Model of an ion on sidebands of two modes: which of two sectors lies lower

A doublet (σz = ±1, σ₊ = σ₋† = |↑⟩⟨↓|) couples to untruncated oscillators a and b. In units of a's quantum,
H = a†a + 0.5b†b + 0.25σz + 0.25(a²σ₊ + a†²σ₋) + (b†σ₊ + bσ₋).
E₁ is the lowest energy among the states that H connects to |0,0,↓⟩ (no quanta in a, none in b), and E₂ the same for |0,1,↓⟩. Enclose E₂ − E₁.

Bounds, which may include a small safety margin, are rounded outwards (lower ones down, upper ones up), and pivots are rounded down. Gaps come from the printed numbers.

First sector. a²σ₊ annihilates |0,0,↓⟩, and b†σ₊ and a†²σ₋ alternately generate |0,0,↓⟩, |0,1,↑⟩, |2,1,↓⟩, |2,2,↑⟩, |4,2,↓⟩, …. In this chain d(n) = ⟨n|H|n⟩ and β(n) = ⟨n−1|H|n⟩², counting sites from 0.
|2j,j,↓⟩: d(2j) = 2j + 0.5j − 0.25 = 2.5j − 0.25, β(2j) = 0.0625(2j)(2j−1).
|2j,j+1,↑⟩: d(2j+1) = 2j + 0.5(j+1) + 0.25 = 2.5j + 0.75, β(2j+1) = j+1.
Thus d = −0.25, 0.75, 2.25, 3.25, 4.75, 5.75, 7.25, 8.25, … and β = 0, 1, 0.125, 2, 0.75, 3, 1.875, 4, ….

Second sector. a²σ₊ annihilates |0,1,↓⟩, and b†σ₊ and a†²σ₋ alternately generate |0,1,↓⟩, |0,2,↑⟩, |2,2,↓⟩, |2,3,↑⟩, |4,3,↓⟩, ….
|2j,j+1,↓⟩: d(2j) = 2j + 0.5(j+1) − 0.25 = 2.5j + 0.25, β(2j) = 0.0625(2j)(2j−1).
|2j,j+2,↑⟩: d(2j+1) = 2j + 0.5(j+2) + 0.25 = 2.5j + 1.25, β(2j+1) = j+2.
Thus d = 0.25, 1.25, 2.75, 3.75, 5.25, 6.25, 7.75, 8.75, … and β = 0, 2, 0.125, 3, 0.75, 4, 1.875, 5, ….

In the first sector, ψ = (50, −32, 4, −1) has Σψ² = 3541 and Σdψ² = −625 + 768 + 36 + 3.25 = 182.25, and the links subtract 2(1600√1 + 128√0.125 + 4√2) ≥ 3301.8, so ⟨H⟩ ≤ (182.25 − 3301.8)/3541 ≤ −0.88. For any weight q > 0, a link can lower the energy by at most qψ(n)² + (β/q)ψ(n−1)², by a completed square. So H ≥ diag R, with R(n) = d(n) − q(n) − β(n+1)/q(n+1) and q(0) = 0. In the second sector, q(2j) = 2j and q(2j+1) = j+2 give
R(2j) = 2.5j + 0.25 − 2j − 1 = 0.5j − 0.75,
R(2j+1) = 2.5j + 1.25 − (j+2) − 0.0625(2j+1) = 1.375j − 0.8125.
Beyond site 3, R(n) ≥ R(4) = 0.25 ≥ x = −0.766, so there the pivots of H − x, eliminated inwards by p(n) = d(n) − x − β(n+1)/p(n+1), are at least q(n). From q(4) = 4, rounding down:
p(3): 4.516 − 0.75/4 → 4.328
p(2): 3.516 − 3/4.328 → 2.822
p(1): 2.016 − 0.125/2.822 → 1.971
p(0): 1.016 − 2/1.971 → 0.001
All are positive, so E₂ ≥ −0.766 > −0.88 ≥ E₁.

Conversely, for E₂, ψ = (20, −14, 2, −1) has Σψ² = 601 and Σdψ² = 100 + 245 + 11 + 3.75 = 359.75, and the links subtract 2(280√2 + 28√0.125 + 2√3) ≥ 818.68, so ⟨H⟩ ≤ (359.75 − 818.68)/601 ≤ −0.763. For E₁, q(2j) = 2j and q(2j+1) = 1.6(j+1) give
R(2j) = 2.5j − 0.25 − 2j − 0.625 = 0.5j − 0.875,
R(2j+1) = 2.5j + 0.75 − 1.6(j+1) − 0.0625(2j+1) = 0.775j − 0.9125.
Beyond site 3, R(n) ≥ R(4) = 0.125 ≥ x = −0.883, and from q(4) = 4:
p(3): 4.133 − 0.75/4 → 3.945
p(2): 3.133 − 2/3.945 → 2.626
p(1): 1.633 − 0.125/2.626 → 1.585
p(0): 0.633 − 1/1.585 → 0.002
Hence 0.114 ≤ E₂ − E₁ ≤ −0.763 + 0.883 = 0.12.

With more digits, and the two gaps' sum relative to the splitting of about 0.117:
last site kept | E₁ | E₂ | both gaps/splitting | decided | time
1 | [−0.886, −0.868] | [−0.772, −0.749] | 0.35 | yes | 7 ms
2 | [−0.8821, −0.8792] | [−0.7668, −0.7619] | 0.067 | yes | 8 ms
3 | [−0.88141, −0.88128] | [−0.76492, −0.76476] | 0.0025 | yes | 8 ms
4 | [−0.881380, −0.881368] | [−0.764881, −0.764860] | 2.8e-4 | yes | 6 ms
5 | [−0.88137652, −0.88137611] | [−0.76487170, −0.76487113] | 8.4e-6 | yes | 7 ms
So 0.11650441 ≤ E₂ − E₁ ≤ 0.11650539 from the last row, against 0.5 without the coupling. The last row's upper states have ⟨a†a⟩ ≈ 0.0116, ⟨b†b⟩ ≈ 0.290 and ⟨σz⟩ ≈ −0.432, against ⟨a†a⟩ ≈ 0.0123, ⟨b†b⟩ ≈ 1.34 and ⟨σz⟩ ≈ −0.323 (uncertified).

With the couplings scaled by λ:
λ | E₂ − E₁
0.25 | [0.446, 0.447]
0.5 | [0.340, 0.341]
0.75 | [0.227, 0.228]
1 | [0.116, 0.117]
1.25 | [0.00788, 0.00789]
1.5 | [−0.0987, −0.0986]
2 | [−0.306, −0.305]
Both levels are continuous in λ, so they cross between λ = 1.25 and 1.5.